The second gap of the optical lattice −5 cos 2x

An atom on the infinite line has H = −d²/dx² + V with V = −5 cos 2x, of period π, in recoil units. Bound the gap between bands 2 and 3.

Bounds are rounded outwards (lower ones down, upper ones up). Percentages, and bounds on the gap for this V, come from the printed numbers.

V is even, so by Floquet theory gap n lies between the levels aₙ and bₙ that grow out of cos nx and sin nx. Here they are a₂ and b₂, of period π. Adding the amplitudes gives V ≥ v = −5.

a₂ is the second level among 1, cos 2x, cos 4x, …, where
V × 1 = −5 cos 2x
V cos 2x = −2.5 − 2.5 cos 4x
V cos 4x = −2.5 cos 2x − 2.5 cos 6x
Twice the mean of f(H − E)g, for f and g up to cos 4x, is the matrix

  [−2E, −5, 0]
  [−5, 4 − E, −2.5]
  [0, −2.5, 16 − E]

At E = 5.622 its pivots in Gaussian elimination (exact in sign) are −11.2, 0.601 and −0.0143. As two are negative, min–max gives a₂ < 5.622. On the omitted waves H − E ≥ q² + v − E, where q ≥ 6 is the wave number. So the Schur complement is at least the matrix minus Σ uuᵀ/(q² + v − E), with u each wave's column of couplings. For the lower bound take E = 5.611:

omitted | u | denominator
cos 6x | (0, 0, −2.5) | 36 − 5 − 5.611 = 25.389

The entries that change are
(3, 3): 10.389 − 6.25/25.389 ≈ 10.14283

The pivots become −11.2, 0.617 and 0.00934. As only one is negative, a₂ ≥ 5.611.

b₂ is the lowest level among sin 2x, sin 4x, sin 6x, …, where
V sin 2x = −2.5 sin 4x
V sin 4x = −2.5 sin 2x − 2.5 sin 6x
V sin 6x = −2.5 sin 4x − 2.5 sin 8x
Up to sin 6x the matrix is

  [4 − E, −2.5, 0]
  [−2.5, 16 − E, −2.5]
  [0, −2.5, 36 − E]

At E = 3.493 its pivots are 0.507, 0.180 and −2.30. As one is negative, b₂ < 3.493. For the lower bound take E = 3.492:

omitted | u | denominator
sin 8x | (0, 0, −2.5) | 64 − 5 − 3.492 = 55.508

The entries that change are
(3, 3): 32.508 − 6.25/55.508 ≈ 32.3954

The pivots become 0.508, 0.205 and 1.89. As none is negative, b₂ ≥ 3.492.

So 2.118 ≤ a₂ − b₂ ≤ 2.13. With other numbers of waves in each sector:

waves | b₂ | a₂ | uncertainty/gap | time
2 | [3.4911, 3.5001] | [5.27, 6.07] | 38% | 2 ms
3 | [3.492472, 3.492499] | [5.611, 5.622] | 0.52% | 2 ms
4 | [3.49247436, 3.49247440] | [5.613038, 5.613072] | 0.0016% | 2 ms
5 | [3.49247436, 3.49247437] | [5.61304108, 5.61304112] | 2.4×10⁻⁶% | 2 ms

The gap therefore lies in [2.12056671, 2.12056676]. Against a₂ ≈ 5.613041, the upper bound from three waves, 5.621431, is 0.008390 too high and the lower one, 5.611389, is 0.001652 too low. Aronszajn's projection of V − v on the same waves leaves it 0.000734 too low.

Perturbatively, a₂ − b₂ is about twice the amplitude for scattering from wave number −2 to 2. Keeping only forward steps:
−2 → 0 → 2: (−2.5)×(−2.5)/4 ≈ 1.563
Twice that is about 3.13, which is 1.48 times the true value.

Changing one amplitude:

amplitude of cos 2x | a₂ − b₂
−1.25 | [0.187, 0.188]
−2.5 | [0.679, 0.680]
−5 | [2.12, 2.13]
−10 | [5.34, 5.35]